Four estimates tested against bounds for a lattice exciton on two triangles that share a side

The bonds ⟨ij⟩ are 1–2, 1–3, 2–3, 2–4, 3–4. An electron hops with amplitude −t and a hole with −t′. They have energy U on the same site and V on bonded sites. On which side of the lowest eigenvalue E₀ do the usual estimates from three moments of a state φ fall?
  (a) t = 3; t′ = 4; U = −6; V = 0; φ is built from a configuration of lowest energy
  (b) t = 1; t′ = 2; U = −12; V = −1; φ is built from a configuration of lowest energy

Bounds are rounded outwards (lower ones down, upper ones up), while estimates and Ritz values are rounded to the nearest. Percentages come from the rounded numbers as printed.

(a) Let ψ depend on the particles' sites, in the order named. No off-diagonal element is positive, so by Perron–Frobenius some ground state is nonnegative and has every symmetry. Up to the site permutations (1 4) and (2 3), the amplitudes (with their weights) are ψ₁ on [1,1] (2), ψ₂ on [1,2] (4), ψ₃ on [1,4] (2), ψ₄ on [2,1] (4), ψ₅ on [2,2] (2), ψ₆ on [2,3] (2). The weight w counts the configurations that share an amplitude. H is symmetric for the squared norm Σ wψ², and ⟨H⟩ = Σ wψ(Hψ)/Σ wψ². On the amplitudes, H acts as
  (Hψ)₁ = −6ψ₁ − 8ψ₂ − 6ψ₄
  (Hψ)₂ = −4ψ₁ − 4ψ₂ − 4ψ₃ − 3ψ₅ − 3ψ₆
  (Hψ)₃ = −8ψ₂ − 6ψ₄
  (Hψ)₄ = −3ψ₁ − 3ψ₃ − 3ψ₄ − 4ψ₅ − 4ψ₆
  (Hψ)₅ = −6ψ₂ − 8ψ₄ − 6ψ₅ − 7ψ₆
  (Hψ)₆ = −6ψ₂ − 8ψ₄ − 7ψ₅

φ = (1, 0, 0, 0, 0, 0) has Hφ = (−6, −4, 0, −3, 0, 0) and H²φ = (86, 40, 50, 27, 48, 48). Its means of H, H² and H³ are −12/2, 172/2, −1996/2, so its energy is η = −6, with variance σ² = 50 and third central moment κ = 118. In the span of φ and Hφ, the Ritz values are η + y ± √(y² + σ²) with y = κ/(2σ²), here −241/50 ± √(3481/2500 + 50) ≈ −11.989, 2.349, and φ's squared overlap with the lower state is p = [1 + y/√(y² + σ²)]/2 ≈ 0.582.

For any positive ψ, the lowest level is a weighted average of the entry-by-entry ratios Hψ/ψ, as the overlap of ψ with that nonnegative ground state shows. So the least ratio is a lower bound (Barta), while ⟨H⟩ is an upper bound. ψ = (36, 35, 25, 36, 59, 46) gives Hψ = (−712, −699, −496, −711, −1174, −911), with ratios of about −19.78, −19.97, −19.84, −19.75, −19.90, −19.80. The least gives E₀ ≥ −699/35 ≥ −19.9715, and ⟨H⟩ = (−51264 − 97860 − 24800 − 102384 − 138532 − 83812)/(2592 + 4900 + 1250 + 5184 + 6962 + 4232) ≤ −19.8507.

Hence −19.9715 ≤ E₀ ≤ −19.8507, a gap of 0.87% of the trial energy's depth below the best unsymmetrized configuration (at −6). Numerically (uncertified) E₀ ≈ −19.8512, so the lower bound has over 99% of the slack.

Set against that enclosure, the estimates from φ (with the Ritz values and p unrounded) are
  Weinstein, η − σ: −13.071, above E₀
  Temple, η − σ²/(β − η) with the upper Ritz value for β: −11.989, above E₀
  Davidson, which multiplies the lower Ritz value's gain on η by 2 − p: −14.490, above E₀
  connected moments, η − σ⁴/κ: −27.186, below E₀
Temple's formula has returned the lower Ritz value, an upper bound: it needs a β that is at most the second level. Weinstein's interval η ± σ always holds some level, but here not the lowest.

(b) Now
  (Hψ)₁ = −12ψ₁ − 4ψ₂ − 2ψ₄
  (Hψ)₂ = −2ψ₁ − 3ψ₂ − 2ψ₃ − ψ₅ − ψ₆
  (Hψ)₃ = −4ψ₂ − 2ψ₄
  (Hψ)₄ = −ψ₁ − ψ₃ − 2ψ₄ − 2ψ₅ − 2ψ₆
  (Hψ)₅ = −2ψ₂ − 4ψ₄ − 12ψ₅ − 3ψ₆
  (Hψ)₆ = −2ψ₂ − 4ψ₄ − 3ψ₅ − ψ₆

φ = (1, 0, 0, 0, 0, 0) has Hφ = (−12, −2, 0, −1, 0, 0) and H²φ = (154, 30, 10, 14, 8, 8). Its means of H, H² and H³ are −24/2, 308/2, −3992/2, so η = −12, with σ² = 10 and κ = 92. The Ritz values are −37/5 ± √(529/25 + 10) ≈ −12.982, −1.818, and p ≈ 0.912.

ψ = (34, 14, 7, 16, 59, 20) gives Hψ = (−496, −203, −88, −231, −860, −289), with ratios of about −14.59, −14.5, −12.57, −14.44, −14.58, −14.45. The least gives E₀ ≥ −248/17 ≥ −14.5883, and ⟨H⟩ = (−33728 − 11368 − 1232 − 14784 − 101480 − 11560)/(2312 + 784 + 98 + 1024 + 6962 + 800) ≤ −14.5368.

Hence −14.5883 ≤ E₀ ≤ −14.5368, a gap of 2.0% of the trial energy's depth below the best unsymmetrized configuration (at −12). Numerically E₀ ≈ −14.5396, so the lower bound has 95% of the slack.

Set against that enclosure, the estimates from φ (with the Ritz values and p unrounded) are
  Weinstein: −15.162, below E₀
  Temple: −12.982, above E₀
  Davidson: −13.069, above E₀
  connected moments: −13.087, above E₀